Finite-size gap criteria for a qutrit chain with a matrix-product ground state

On an infinite chain with the states |0⟩, |1⟩, |2⟩, Ω has amplitudes ⋯A(s₁)A(s₂)⋯, where
A(0) = [[1,0], [0,−1]]
A(1) = [[0,2], [1,0]]
A(2) = [[2,0], [0,3]]
In H = Σhᵢ, each h projects 2 adjacent sites on the kernel of their density matrix in Ω. Bound the bulk gap Δ.

All bounds are rounded outwards (lower ones down, upper ones up). The percentage width comes from the printed bounds, as does the factor after “at least”, which is rounded down.

The entries of A(s₁)A(s₂) give the 2-site states that occur in Ω:
(1,1): |00⟩ + 2|02⟩ + 2|11⟩ + 2|20⟩ + 4|22⟩
(1,2): 2|01⟩ − 2|10⟩ + 6|12⟩ + 4|21⟩
(2,1): −|01⟩ + |10⟩ + 2|12⟩ + 3|21⟩
(2,2): |00⟩ − 3|02⟩ + 2|11⟩ − 3|20⟩ + 9|22⟩
They span 4 of 9 dimensions. Products of length 2 span all 2×2 matrices and 3 sites have exactly 4 zero-energy states. So on any longer stretch those differ only by their end indices, and Ω is the infinite chain's only one. The range of h is the orthogonal complement, spanned by these orthogonal vectors (squared norms in brackets):
φ₁ = |02⟩ − |20⟩ (2); φ₂ = 2|00⟩ − |11⟩ (5); φ₃ = 12|00⟩ − 5|02⟩ + 24|11⟩ − 5|20⟩ − 10|22⟩ (870)
φ₄ = |01⟩ + |10⟩ (2); φ₅ = |01⟩ − |10⟩ − 2|12⟩ + 2|21⟩ (10)

H² is H plus anticommutators, and only those of overlapping terms can be negative. Projectors obey {h₁,h₂} ≥ −c(h₁ + h₂), where c² is the largest eigenvalue x < 1 of h₁h₂. Its distinct blocks with such an x above 0, with the inner products of the unnormalized vectors:
φ₁|0⟩, φ₁|2⟩, φ₂|0⟩, φ₂|2⟩, φ₃|0⟩, φ₃|2⟩, φ₄|1⟩, φ₅|1⟩ against |0⟩φ₁, |2⟩φ₁, |0⟩φ₂, |2⟩φ₂, |0⟩φ₃, |2⟩φ₃, |1⟩φ₄, |1⟩φ₅: [[−1,0,0,−2,−5,−12,0,0], [0,−1,0,0,−10,5,0,0], [0,0,4,0,24,0,−1,1], [2,0,0,0,−10,0,0,2], [5,10,24,−10,169,−10,24,−24], [12,−5,0,0,−10,125,0,−48], [0,0,−1,0,24,0,1,1], [0,0,−1,−2,24,48,−1,−5]]; x = 0.452
φ₁|1⟩, φ₂|1⟩, φ₃|1⟩, φ₄|0⟩, φ₄|2⟩, φ₅|0⟩, φ₅|2⟩ against |1⟩φ₁, |1⟩φ₂, |1⟩φ₃, |0⟩φ₄, |2⟩φ₄, |0⟩φ₅, |2⟩φ₅: [[0,0,0,0,−1,2,−1], [0,1,−24,2,0,2,0], [0,−24,576,12,−5,2,−25], [0,2,12,1,0,−1,0], [1,0,−5,0,0,−2,0], [2,−2,−2,1,2,−1,−2], [−1,0,25,0,0,−2,−4]]; (x − 1)³(4730625x⁴ − 4929375x³ + 1516675x² − 159350x + 4489) = 0; x = 0.592
So c ≤ 0.77: H² ≥ (1 − 2c)H has coefficient −0.54 and fails.

Finite-size criteria. Let εₘ be the least nonzero level of m consecutive terms. Here ε₅ ≥ 0.0866, so for weights wⱼ the translates of (Σwⱼhⱼ)² sum to at least ε₅(Σwⱼ)²H/5, by Cauchy–Schwarz. That sum counts the products of terms n apart with weight qₙ = Σwⱼwⱼ₊ₙ. Compared with q₁H², it lacks only products of commuting terms, which are ≥ 0, and h² = h bounds its excess.
Knabe's flat weights: w = (1, 1, 1, 1, 1), q = (5, 4, 3, 2, 1), so 4H² + H ≥ (5²/5)·0.0866H, which is empty unless ε₅ > 1/5.
Gosset and Mozgunov's j(m + 1 − j): w = (5, 8, 9, 8, 5), q = (259, 224, 154, 80, 25), so 224H² + 35H ≥ (35²/5)·0.0866H, which is empty unless ε₅ > 1/7.

The transfer map E(X) = ΣA(s)XA(s)ᵀ is [[5,4], [1,10]] on X₁₁,X₂₂ and [[5,2], [2,5]] on X₁₂,X₂₁. From (x − 3)(x − 7)(x² − 15x + 46) = 0 its top eigenvalue is λ = (15 + √41)/2, with left eigenvector L = diag(1, 5.702) and right R = diag(1, 1.425). The next in modulus is 7, so the correlation length is 2.36.

Upper bound. Superpose, with phases zˣ = e^(ikx), the states in which site x has B in place of A, where B(0) = 0, B(1) = 2e₁₁ + e₂₂, B(2) = 4e₁₂ + 2e₂₁ in matrix units eᵢⱼ. A term of H feels only the copies with B under it, and each φ contributes (from unrounded λ, L and R, here and below):
φ | N = ⟨φ|BA + zAB⟩ | tr(N†LNR)/‖φ‖²
φ₁ | (4+4z)e₁₂ + (−2−2z)e₂₁ | 45.6125 + 45.6125 cos k
φ₂ | (−4−2z)e₁₂ + (−1−2z)e₂₁ | 11.4031 + 9.12250 cos k
φ₃ | (−4−52z)e₁₂ + (−26−2z)e₂₁ | 8.91279 + 1.36313 cos k
φ₄ | (2+2z)e₁₁ + (−1−z)e₂₂ | 12.1270 + 12.1270 cos k
φ₅ | (−2+2z)e₁₁ + (3−3z)e₂₂ | 15.4285 − 15.4285 cos k
The sum 93.4839 + 52.7966 cos k, over λ²tr(LR) = 1045.25, is the energy per site: 0.13995 at k = 0. Copies 0,1,2,3 sites apart overlap by 0.591, 0.501, 0.381, 0.264, and the Fourier sum of all overlaps is the squared norm per site, 3.9187. So Δ ≤ 0.0358. The single mode Σₓe^(ikx)(Oₓ − ⟨O⟩)Ω with O = |2⟩⟨1| and k = 0 gives 0.0860. Optimizing B on 1, 2, 3, 4, 5 sites (8, 24, 72, 216, 648 parameters, 2 s) gives Δ ≤ 0.0352, 0.0348, 0.0346, 0.0345, 0.0345 at k = 0.

The lower bounds from each length follow, but no length makes a finite-size criterion positive. A semidefinite program also finds a γ for which H² − γH splits into positive m-term pieces and positive distant products, so Δ ≥ γ.
m | largest matrix | εₘ ≥ | unknowns in the program | γ | seconds
2 | 14 | 0.2306 | 9 | fails (≈ −0.35) | 0.01
3 | 41 | 0.1483 | 144 | 0.00124 | 0.07
4 | 122 | 0.1086 | 1521 | 0.0235 | 2
5 | 365 | 0.0866 | – | not run | 0.2

So 0.0235 ≤ Δ ≤ 0.0345, a width of 32% of the upper bound. The level ε₅ exceeds Δ by a factor of at least 2.5.

Multiplying A(0) by t and rebuilding h gives these brackets, from γ on 4 terms and B on 4 sites:
t | correlation length | Δ
1/3 | 4.58 | 0 to 0.00161
1/2 | 4.00 | 0 to 0.00449
1 | 2.36 | 0.0235 to 0.0345
2 | 1.59 | 0.0968 to 0.153
3 | 2.39 | 0.0278 to 0.0738